The spin population of C in triplet CP⁺ from energy bounds alone

CP⁺ has a bond of 1.62 Å, with z pointing from C to P. Ĥ is the Coulomb Hamiltonian of 8 electrons (12 more are frozen) in 8 orbitals: 5σ² 6σ² 2π³ 7σ¹ of Hartree–Fock (ROHF) in cc-pVTZ, and the 3 virtual combinations closest to the STO-3G space. Its rounded integrals define a finite-basis problem, not the continuum one. Energies are in mEh, with totals counted from E(ROHF) = −378.132 Eh. The spin-averaged Fock levels are 5σ −1253 (53% on C), 6σ −859 (83% on P), 2π −682/−511, 7σ −539 (91% on C), 3π −135/−131 and 8σ 273 (61% on P). Percentages are uncertified weights of orbitals on atoms and, below, of vectors in excitations i → a of the ROHF determinant (only the largest are listed).

ψ is the lowest of 592 ³B₂ states (in C₂v), and A is the spin population of C, n↑ − n↓ on that atom for the largest S_z. Operators are projected on these states. Atomic orbitals are the valence STO-3G functions, projected on the active orbitals and Löwdin-orthogonalized. Enclose ⟨A⟩ in ψ from the concavity of the lowest energy of Ĥ + λA, using a sharp floor under the second level and these trial states, found anew at each λ in fixed orbitals: configuration interaction truncated by excitation rank. Bounds are rounded outwards. Widths are taken from the printed bounds; other table entries, intermediate steps and diagnostics use unrounded values.

As exceptions, the worked example's bounds on ⟨A⟩, its δ, each λ* and ratios quoted in the text come from the printed numbers. The Ritz bound U is rounded up, and Temple's L down.

Shell by shell, ROHF gives 0.6889 (2π) + 0.9123 (7σ) ≈ 1.601. A's spectrum lies between A₋ = −2 and A₊ = 4. With ψ as a trial state, the lowest ³B₂ level of Ĥ + λ(A − 1.6) obeys E₀(λ) ≤ E₀(0) + λ(⟨A⟩ − 1.6). So ⟨A⟩ is enclosed by a Ritz bound U ≥ E₀(0) and Temple's L = E − σ²/(β − E) ≤ E₀(±λ), where E and σ are a trial state's mean energy and spread. β is the second level (at λ = 0, 45% 2π → 3π) rounded down, and is proved by an untimed Cholesky factorization after lifting the lowest state. λ is in mEh.

CISDTQ (502 functions) has U = −99.66. At λ = 20, L = −102.113 − 19.838²/(50 + 102.113) ≈ −105, so ⟨A⟩ ≥ 1.6 + (−104.70 + 99.66)/20 ≈ 1.34. At λ = −20, L = −100.846 − 19.291²/(81 + 100.846) ≈ −102.90, so ⟨A⟩ ≤ 1.6 + (−99.66 + 102.90)/20 ≈ 1.77.
λ | E | σ | β | L | ⟨A⟩
−100 | −130.86 | 23.7 | 121 | −133.11 | ≤ 1.94
−50 | −108.12 | 20.5 | 98 | −110.17 | ≤ 1.82
−20 | −100.85 | 19.3 | 81 | −102.90 | ≤ 1.77
−10 | −99.84 | 19.1 | 75 | −101.94 | ≤ 1.83
−5 | −99.65 | 19.1 | 71 | −101.79 | ≤ 2.03
0 | −99.67 | 19.1 | 67 | −101.87 | –
5 | −99.92 | 19.2 | 63 | −102.19 | ≥ 1.09
10 | −100.40 | 19.3 | 59 | −102.75 | ≥ 1.29
20 | −102.11 | 19.8 | 50 | −104.70 | ≥ 1.34
50 | −113.79 | 23.3 | 19 | −117.89 | ≥ 1.23
100 | −157.16 | 35.5 | −37 | −167.67 | ≥ 0.91

Summed over excited states, the uncertified curvature −E₀″(0) is χ = 2×0.813²/168 (45% 2π → 3π) + 2×0.147²/203 (70% 2π → 3π) + 2×0.205²/246 (70% 2π → 3π) + … ≈ 0.00909. If the uncertainty δ = U − L(0) = 2.21 and χ stayed constant, ±λ would give a width of 2δ/λ + χλ, which is least, 0.40, at λ* = √(4.42/0.00909) ≈ 22. Of the actual 0.43, rounding aside, about 52% comes from the errors of L, 44% from curvature and the rest from the error of U.

For each trial space, trying round λ in a range set by λ*, the excitation gap and A's spread, and with the width in units of 0.0280, the distance from ROHF's 1.6012 to the uncertified true 1.5732:
trial | dimension | ms each | δ | λ* | best λ tried | lower | upper | width
ROHF | 1 | <0.1 | 1700 | 610 | 20, −200 | A₋ | A₊ | 210
CIS | 14 | 0.3 | 1500 | 570 | 50, −200 | A₋ | A₊ | 210
CISD | 91 | 0.9 | 85 | 140 | 50, −200 | −1.5 | 2.6 | 150
CISDT | 288 | 4 | 54 | 110 | ±100 | −0.3 | 2.3 | 93
CISDTQ | 502 | 14 | 2.2 | 22 | ±20 | 1.34 | 1.77 | 15
CISDTQ5 | 582 | 23 | 0.31 | 8.3 | ±10 | 1.49 | 1.65 | 5.7

From CISDTQ to CISDTQ5, δ shrinks 7.1-fold and the width 2.7-fold. Every interval contains the ROHF value, 1.601, so the direction of the correlation shift is not decided. ⟨A⟩ is positive, as CISDTQ is the first to prove. Of the uncertified shift, −0.0280, changes of spin occupation (chiefly 5σ +0.006, 6σ +0.022, 2π −0.042, 7σ −0.049 and 3π +0.056) supply −0.0442. The other 0.0162 is off-diagonal, A_pq times the spin density matrix, with its largest terms from 2π–3π (2×0.499×0.122 ≈ 0.12), 2π–3π (2×0.463×(−0.0805) ≈ −0.075) and 6σ–7σ (2×0.189×(−0.0712) ≈ −0.027).

Varying C–P, with new orbitals but λ kept near its best value above, CISDTQ5 gives:
C–P | ROHF value | β − U | δ | λ | lower | upper
1.40 Å | 1.615 | 199 | 0.11 | ±5 | 1.605 | 1.681
1.62 Å | 1.601 | 167 | 0.31 | ±10 | 1.49 | 1.65
1.90 Å | 1.724 | 107 | 0.74 | ±10 | 1.30 | 1.61
2.20 Å | 1.754 | 56 | 0.71 | ±10 | 1.05 | 1.45
2.60 Å | 1.797 | 21 | 0.50 | ±5 | 0.72 | 1.11